A Landau-level droplet of ten bosons at L = 37 with Gaussian repulsion: bounds from smaller clusters

Ten bosons in the plane are restricted to one Landau level, with orbitals of angular momentum 0, 1, 2, … and total angular momentum L = 37, which leaves 10,936 states. A pair of relative angular momentum m (even) has the energy V_m = (9/10)^m, as for a Gaussian potential in the lowest level. Bound the least interaction energy E.

Bounds are rounded outwards (lower ones down, upper ones up), the certificate's constant down, and the first term of each S(x) up. Gaps come from the printed numbers.

The energy is Σ V_m n_m, where n_m ≥ 0 is the mean number of pairs with that m, so conditions on the n_m bound it from below. The m of the 45 pairs sum to 10/2 times the part of L that isn't in the centre of mass, so Σ m n_m ≤ 10·37/2 = 185, a mean m ≤ 37/9. The optimum, on the convex hull of V_m, is n₄ = 42.5 and n₆ = 2.5, with V₄ = 0.6561 and V₆ ≈ 0.5314, so E ≥ 42.5·0.6561 + 2.5·0.5314 → 29.21.

The guiding-centre structure factor at wave number √x is a mean square. Averaged over directions, that says S(x) = 5 exp(x/2) + Σ n_m L_m(x) ≥ 0, with Laguerre's L_m. With the first term rounded up, that optimum has S(0.8) ≈ 7.46 + 42.5·(−0.604) + 2.5·(−0.467) ≈ −19.4. Imposing it at 19 points up to x = 5 gives 30.25, at n₀ ≈ 11.01, n₄ ≈ 9.48 and n₆ ≈ 24.51 (rounded afterwards). The rounded certificate is V_m ≥ 0.9404 − 0.063 m + 0.059 L_m(0.7) for m = 0, 2, …, 36, so E ≥ 45·0.9404 − 0.063·185 − 0.059·7.1 ≥ 30.24. The unrounded certificate, which isn't printed, proves the stronger 30.25.

Clusters give another bound. Let e_k(M) be the least energy of k particles with angular momentum M. Any k of the ten have the same energy per pair as the whole, and a mean internal M ≤ 37(k − 1)/9, so the lower convex hull of e_k over all M ≤ 37 bounds that energy. Only M near the mean are listed, but the hull also takes in the others, bounded by diagonalization or by the hull for k − 1.
k = 3, mean M ≤ 74/9: for M = 4 to 13, e₃ ≥ 2.4706, 2.3484, 2.2052, 2.1562, 2.0283, 1.8906, 1.8745, 1.7533, 1.6209, 1.6209. The hull rests on M = 6 and 9, so E ≥ (45/3)·[(7/27)·2.2052 + (20/27)·1.8906] ≥ 29.58.
k = 4, mean M ≤ 37/3: for M = 8 to 17, e₄ ≥ 4.5919, 4.4695, 4.3241, 4.1853, 4.032, 3.9438, 3.8177, 3.6907, 3.5473, 3.4957. The hull rests on M = 12 and 16, so E ≥ (45/6)·[(11/12)·4.032 + (1/12)·3.5473] ≥ 29.93.
k = 5, mean M ≤ 148/9: for M = 12 to 21, e₅ ≥ 7.4591, 7.2719, 7.1158, 6.927, 6.7989, 6.6396, 6.4777, 6.3434, 6.1737, 6.0703. The hull rests on M = 15 and 20, so E ≥ (45/10)·[(32/45)·6.927 + (13/45)·6.1737] ≥ 30.19.
k = 6, mean M ≤ 185/9: for M = 16 to 25, e₆ ≥ 10.991, 10.8037, 10.5702, 10.4379, 10.2332, 10.0217, 9.851, 9.6945, 9.4855, 9.3677. The hull rests on M = 18 and 21, so E ≥ (45/15)·[(4/27)·10.5702 + (23/27)·10.0217] ≥ 30.30.

From above, the best single configuration, in the orbitals 1¹ 4⁹ (exponents are occupations), has n₀, n₂, …, n₁₄ ≈ 12.66, 6.75, 10.13, 5.63, 9.84, 0, 0, 0 and, from all its unrounded n_m, E ≤ 32.00. Diagonalization gives 9.21, 7.17, 10.96, 8.62, 7.74, 1.23, 0.08, 0.003 and E ≤ 30.57.
bound | largest matrix | E ≥ | gap/30.57 | time
pairs | 1 | 29.21 | 4.4% | –
pairs and S(x) | 1 | 30.25 | 1.0% | 10 ms
k = 3 | 21 | 29.58 | 3.2% | 10 ms
k = 4 | 150 | 29.93 | 2.1% | 40 ms
k = 5 | 918 | 30.19 | 1.2% | 0.9 s
k = 6 | 1206 | 30.30 | 0.88% | 2 s

For L = 34 to 39, the best of these methods, rerun at each L (reaching k = 6, 6, 6, 6, 5 and 5, with clusters capped at 1,600 states), put E in [31.22, 31.49], [30.91, 31.20], [30.61, 30.89], [30.30, 30.57], [29.95, 30.29], [29.66, 30.03]. So it falls strictly on reaching L = 35, 36, 37 and 38, where the lowest state can't be a centre-of-mass excitation.